From D towards DQG, one inequality at a time: disilylacetylene (H₃SiCCSiH₃) with Si–C at 3.7 Å, (8e, 8o)

The model geometry is D3d, with these bond lengths in Å: Si1–C1, Si2–C2 1.85; C1–C2 1.21; Si1–H1, Si1–H2, Si1–H3, Si2–H4, Si2–H5, Si2–H6 1.46. Angles: Si1–C1–C2 180°, C1–C2–Si2 180°, H1–Si1–C1 108°. Dihedrals: H1–Si1–Si2–H4 180°, H2–Si1–Si2–H4 −60°. From there Si1–C1 and Si2–C2 are set to 3.7 Å, the pieces moving rigidly. H is the Coulomb Hamiltonian of 8 electrons in the 8 natural orbitals of a ¹Ag CASSCF/6-31G solution, with 19 inner orbitals (8 ag, 2 bg, 2 au, 7 bu) kept full. This finite model is defined by its integrals in double precision, and its lower bounds say nothing about the continuum.

Orbitals (C2h labels; main atomic weights):
1 (au), 2 (bu): π(C1–C2); C 2p 100%
3 (bu): σ(Si–C); C 2s 48%, C 2p 46%
4 (ag): σ(Si–C); Si 3p 73%, Si 3s 11%
5 (bu): σ*(Si–C); Si 3p 79%, Si 3s 13%
6 (ag): mixed; C 2p 58%, C 2s 28%
7 (ag), 8 (bg): π*(C1–C2); C 2p 100%

The determinant Φ with occupations |22220000⟩ lies at −656.3686 hartree. E is H's lowest singlet eigenvalue, in millihartree (mEh) from there, and −E will be called the correlation energy. Starting from the D lower bound, how much does each short violated inequality of type Q or G buy?

Energy bounds are rounded outwards (lower ones down, upper ones up). The gaps and percentages that follow come from the printed numbers.

⟨H⟩ is linear in the one- and two-electron density matrices (the moments), so its minimum under conditions that every state obeys is a lower bound, here certified in interval arithmetic. The minimizing moments are called the optimum. With annihilators a, occupations n = a†a and their total N, ⟨B†B⟩ ≥ 0 for any linear combination B of monomials aa (D), a†a† (Q) or a†a (G). The moments are spin-invariant, and obey the sum rules ⟨X(N − 8)⟩ = ⟨XS_z⟩ = 0 for X = 1 or a†a.

Full CI (480 ¹Ag functions) gives a state Ψ with the leading weights |22220000⟩ 0.398, |22202000⟩ 0.292, |22020200⟩ 0.058, |22111100⟩ 0.053, |22002200⟩ 0.035, |21120110⟩ 0.018 and occupations 1.885, 1.885, 1.628, 1.150, 0.856, 0.367, 0.114, 0.114. With such a weight, Φ may lie well above the Hartree–Fock determinant, which would make relative gaps look smaller. Another singlet lies only about 47 mEh higher, so an optimum may resemble a mixture of states more than Ψ. Ψ proves E ≤ −328.8 and is numerically exact, so a lower bound's gap to that is its own slack. D gives E ≥ −3418.7, a gap of 940% of the correlation energy, and DQG gives E ≥ −369.1 (12%, in 0.1 s). Each step below finds a few monomials that expose a violation in the last optimum, imposes the condition on all their combinations (a small block of its matrix), and minimizes again. Progress is given as a share of the way from D to DQG. Moments are uncertified, and those of the D optimum include the occupations 0.005, 0.005, 3.878, 0.768, 0.112, 3.215, 0.009, 0.009.

Step 1. The optimum violates G on orbitals 3 [σ(Si–C)] and 6 [mixed]. Take B₁ = a†₆↑a₃↓ and B₂ = a†₃↑a₆↓.
rounded mean of | Ψ | D
B₁†B₁ = n₃↓(1−n₆↑) = n₃↓ − n₃↓n₆↑ | 0.780 | −0.402
B₂†B₂ = (1−n₃↑)n₆↓ = n₆↓ − n₃↑n₆↓ | 0.149 | −0.734
B₁†B₂ = a†₃↓a₆↑a†₃↑a₆↓ = −a†₃↑a†₃↓a₆↓a₆↑ | 0.280 | 3.903
The last column's −0.734 for B₂ is already impossible, and the cross term makes it worse. For B = B₁ − B₂, ⟨B†B⟩ = −0.402 − 0.734 − 2×3.903 = −8.942, against 0.369 in Ψ. Then E ≥ −2643.9, up by 774.8, and 25% of the way.

Step 2. The optimum violates G on orbitals 3, 4 [σ(Si–C)]. For B = a†₃↑a₄↑, B†B = (1−n₃↑)n₄↑ = n₄↑ − n₃↑n₄↑ has the mean 0.117 in Ψ, but −1.856 in that optimum. Then E ≥ −2578.3, up by 65.6, and 28% of the way.

Step 3. The optimum violates G on orbitals 3, 4 [σ(Si–C)] and 6 [mixed]. Take B₁ = a†₆↓a₃↓ and B₂ = a†₃↑a₄↑.
rounded mean of | Ψ | after step 2
B₁†B₁ = n₃↓(1−n₆↓) = n₃↓ − n₃↓n₆↓ | 0.770 | 0.112
B₂†B₂ = (1−n₃↑)n₄↑ = n₄↑ − n₃↑n₄↑ | 0.117 | 0.000
B₁†B₂ = a†₃↓a₆↓a†₃↑a₄↑ = a†₃↑a†₃↓a₆↓a₄↑ | 0.040 | 1.171
In the last column B₂ has a mean square of about zero, which by Cauchy–Schwarz leaves no room for such a cross term. For B = B₁ − B₂, ⟨B†B⟩ = 0.112 + 0.000 − 2×1.171 = −2.230, against 0.807 in Ψ. Then E ≥ −2533.5, up by 44.8, and 29% of the way.

Step 4. The optimum violates G on orbitals 1 [π(C1–C2)] and 3 [σ(Si–C)]. For B = a†₃↑a₁↓, B†B = n₁↓(1−n₃↑) = n₁↓ − n₁↓n₃↑ has the mean 0.158 in Ψ, but −1.309 in that optimum. Then E ≥ −2533.5, with no visible gain.

Step 5. The optimum violates G on orbitals 2 [π(C1–C2)] and 3 [σ(Si–C)]. For B = a†₃↑a₂↓, B†B = n₂↓(1−n₃↑) = n₂↓ − n₂↓n₃↑ has the mean 0.158 in Ψ, but −2.586 in that optimum. Then E ≥ −2491.2, up by 42.3, and 30% of the way.

Step 6. The optimum violates G on orbitals 1 [π(C1–C2)], 3 [σ(Si–C)], 6 [mixed] and 8 [π*(C1–C2)]. Take B₁ = a†₆↑a₈↓ and B₂ = a†₃↑a₁↓.
rounded mean of | Ψ | after step 5
B₁†B₁ = (1−n₆↑)n₈↓ = n₈↓ − n₆↑n₈↓ | 0.030 | 0.104
B₂†B₂ = n₁↓(1−n₃↑) = n₁↓ − n₁↓n₃↑ | 0.158 | 0.000
B₁†B₂ = a†₈↓a₆↑a†₃↑a₁↓ = a†₃↑a†₈↓a₆↑a₁↓ | 0.000 | −1.091
In the last column B₂ has a mean square of about zero, which by Cauchy–Schwarz leaves no room for such a cross term. For B = B₁ + B₂, ⟨B†B⟩ = 0.104 + 0.000 − 2×1.091 = −2.078, against 0.188 in Ψ. Then E ≥ −2489.8, up by 1.4, and 30% of the way.

Step 7. The optimum violates G on orbitals 2 [π(C1–C2)], 3 [σ(Si–C)], 6 [mixed] and 7 [π*(C1–C2)]. Take B₁ = a†₆↑a₇↓ and B₂ = a†₃↑a₂↓.
rounded mean of | Ψ | after step 6
B₁†B₁ = (1−n₆↑)n₇↓ = n₇↓ − n₆↑n₇↓ | 0.030 | 0.193
B₂†B₂ = n₂↓(1−n₃↑) = n₂↓ − n₂↓n₃↑ | 0.158 | 0.000
B₁†B₂ = a†₇↓a₆↑a†₃↑a₂↓ = a†₃↑a†₇↓a₆↑a₂↓ | 0.000 | 2.069
In the last column B₂ has a mean square of about zero, which by Cauchy–Schwarz leaves no room for such a cross term. For B = B₁ − B₂, ⟨B†B⟩ = 0.193 + 0.000 − 2×2.069 = −3.945, against 0.188 in Ψ. Then E ≥ −2178.2, up by 311.6, and 41% of the way.

Step 8. The optimum violates G on orbitals 3 [σ(Si–C)] and 5 [σ*(Si–C)]. For B = a†₃↑a₅↓, B†B = (1−n₃↑)n₅↓ = n₅↓ − n₃↑n₅↓ has the mean 0.069 in Ψ, but −0.998 in that optimum. Then E ≥ −2164.9, up by 13.3, and 41% of the way.

Step 9. The optimum violates G on orbitals 1 [π(C1–C2)] and 4 [σ(Si–C)]. For B = a†₄↑a₁↓, B†B = n₁↓(1−n₄↑) = n₁↓ − n₁↓n₄↑ has the mean 0.400 in Ψ, but −0.910 in that optimum. Then E ≥ −2160.5, up by 4.4, and 41% of the way.

Step 10. The optimum violates G on orbitals 2 [π(C1–C2)] and 4 [σ(Si–C)]. For B = a†₂↑a₄↓, B†B = (1−n₂↑)n₄↓ = n₄↓ − n₂↑n₄↓ has the mean 0.032 in Ψ, but −1.732 in that optimum. Then E ≥ −2127.5, up by 33.0, and 42% of the way.

Some later steps, taken in the same way:
step | type | the block's lowest eigenvalue | E ≥ | of the way | gap over −E
15 | G | −0.41 | −2046.6 | 45% | 522%
20 | Q | −0.41 | −1981.9 | 47% | 503%
30 | G | −0.37 | −1940.1 | 48% | 490%
40 | G | −0.25 | −1929.2 | 49% | 487%

At step 10, withdrawing the block of step 1, 2, 3, 4, 5, 6, 7, 8, 9 or 10 would cost 244.1, under 0.1, 337.5, under 0.1, under 0.1, 359.5, 300.6, 39.5, 36.9 or 33.0 mEh. After step 40, the whole matrices still have an eigenvalue of −0.35 in Q and −2.8 in G.